Sharing out the kinetic energy in Li₂H₅¹⁰⁺ as a piece of the body-centred cubic lattice

Nuclei 1–7, of charges 3, 1, 1, 1, 1, 1, 3, are fixed at (0,0,1), (1,1,0), (1,1,2), (2,2,1), (3,3,0), (3,3,2) and (4,4,1), in units of 0.8/√3. An electron in ℝ³, at distances r₁, …, r₇ from them, has H = −½Δ − 3/r₁ − 1/r₂ − … − 1/r₆ − 3/r₇ in atomic units. How well do fragments of fewer than 7 nuclei bound its ground energy E from below?

Bounds are rounded outwards (lower ones down, upper ones up). Gaps, and the percentages of them closed, come from the printed bounds.

The point group D₂h makes the sites within {1,7} and {2,3,5,6} equivalent. The distances are
site | to 1 | to 2 | to 3 | to 4 | to 5 | to 6 | to 7
1 | 0 | 0.8 | 0.8 | 1.31 | 2.01 | 2.01 | 2.61
2 | 0.8 | 0 | 0.924 | 0.8 | 1.31 | 1.6 | 2.01
4 | 1.31 | 0.8 | 0.8 | 0 | 0.8 | 0.8 | 1.31

If H is an average of Hamiltonians with charges on fewer sites, E is at least the average of their ground energies, since H's ground state is a trial state for each of these fragments. If each fragment's weight is shared among its images under D₂h, it's enough to match the total charges 6 on {1,7}, 4 on {2,3,5,6} and 1 on {4}. Single atoms do best with charge 11 each and the weights 6/11, 4/11 and 1/11, which gives E ≥ −60.5. For more sites, a search with linear programs picks weights, and charges in steps of 0.5. Beyond pairs it skips some sets of sites, favouring the most spread out. Pairs are certified in spheroidal coordinates, larger fragments by Birman–Schwinger.

With nearest-neighbour pairs:
−½Δ − 7/r₁ − 4/r₂ (sites 0.8 apart) ≥ −29.55, weight 6/7
−½Δ − 4/r₂ − 7/r₄ (sites 0.8 apart) ≥ −29.55, weight 1/7
The charges add up: (6/7)(7) = 6 on {1,7}; (6/7)(4) + (1/7)(4) = 4 on {2,3,5,6}; (1/7)(7) = 1 on {4}. So E ≥ −(6/7)(29.55) − (1/7)(29.55) ≥ −29.55.

With all pairs:
−½Δ − 5.5/r₁ − 5.5/r₄ (sites 1.31 apart) ≥ −19.49, weight 2/11
−½Δ − 5.5/r₁ − 5.5/r₅ (sites 2.01 apart) ≥ −17.87, weight 8/11
−½Δ − 5.5/r₁ − 5.5/r₇ (sites 2.61 apart) ≥ −17.24, weight 1/11
The charges add up: (2/11)(5.5) + (8/11)(5.5) + (1/11)(11) = 6 on {1,7}; (8/11)(5.5) = 4 on {2,3,5,6}; (2/11)(5.5) = 1 on {4}. So E ≥ −(2/11)(19.49) − (8/11)(17.87) − (1/11)(17.24) ≥ −18.11.

With triples:
−½Δ − 3.5/r₁ − 3/r₂ − 4/r₇ (sites 0.8, 2.61, 2.01 apart) ≥ −12.19, weight 18/73
−½Δ − 3.5/r₁ − 3/r₄ − 3.5/r₇ (sites 1.31, 2.61, 1.31 apart) ≥ −10.32, weight 1/73
−½Δ − 4/r₁ − 3.5/r₄ − 4/r₇ ≥ −12.70, weight 20/73
−½Δ − 4/r₁ − 3.5/r₅ − 3.5/r₆ (sites 2.01, 2.01, 0.924 apart) ≥ −12.82, weight 34/73
The charges add up: (18/73)(7.5) + (1/73)(7) + (20/73)(8) + (34/73)(4) = 6 on {1,7}; (18/73)(3) + (34/73)(7) = 4 on {2,3,5,6}; (1/73)(3) + (20/73)(3.5) = 1 on {4}. So E ≥ −(18/73)(12.19) − (1/73)(10.32) − (20/73)(12.70) − (34/73)(12.82) ≥ −12.60.

With quadruples:
−½Δ − 3/r₁ − 1.5/r₂ − 2.5/r₄ − 3.5/r₇ (sites 0.8, 1.31, 2.61, 0.8, 2.01, 1.31 apart) ≥ −10.62, weight 2/5
−½Δ − 2.5/r₁ − 2.5/r₂ − 2.5/r₆ − 2.5/r₇ (sites 0.8, 2.01, 2.61, 1.6, 2.01, 0.8 apart) ≥ −9.62, weight 1/5
−½Δ − 3/r₁ − 3/r₂ − 3/r₆ − 3/r₇ ≥ −12.33, weight 2/5
The charges add up: (2/5)(6.5) + (1/5)(5) + (2/5)(6) = 6 on {1,7}; (2/5)(1.5) + (1/5)(5) + (2/5)(6) = 4 on {2,3,5,6}; (2/5)(2.5) = 1 on {4}. So E ≥ −(2/5)(10.62) − (1/5)(9.62) − (2/5)(12.33) ≥ −11.11.

All 7 nuclei together, with 15 Sturmian shells each, give −10.449 ≤ E ≤ −10.382 in 3.2 s. Gaps are measured from −10.382.
fragments | site sets tried | lower | gap/(−E) | previous gap closed | added time
atoms | 3 | −60.5 | 483% | – | –
nearest-neighbour pairs | 2 | −29.55 | 185% | 62% | 0.4 s
all pairs | 8 | −18.11 | 74% | 60% | 0.6 s
triples | 7 | −12.60 | 21% | 71% | 29 s
quadruples | 6 | −11.11 | 7.0% | 67% | 28 s

By weight, the chosen pairs are 1.94 apart, against 1.30 over all 21 pairs. Searching again without one pair and its equivalents takes −18.11 to −20.77 for {1,7}, −18.65 for {1,4} and −18.15 for {1,5}. The pair bound lets each fragment choose its own state, with these uncertified moments:
state | ⟨−½Δ⟩ | ⟨1/r⟩ at 1,7 | ⟨1/r⟩ at 2,3,5,6 | ⟨1/r⟩ at 4
{1,4}, charges 5.5, 5.5 | 14.5 | 3.09 | – | 3.09
{1,5}, charges 5.5, 5.5 | 15.1 | 2.99 | 2.99 | –
{1,7}, charges 5.5, 5.5 | 15.1 | 2.94 | – | –
all 7 | 3.5 | 1.42 | 1.07 | 1.14
On average they pay 15.0 of kinetic energy for 33.1 of attraction, where the real state pays 3.5 for 13.9.

The nuclei repel by at least 38.94, so the −29.55 from nearest-neighbour pairs, unlike the atoms' bound, puts this geometry above −4.5, the energy of Li²⁺ and 6 distant bare nuclei.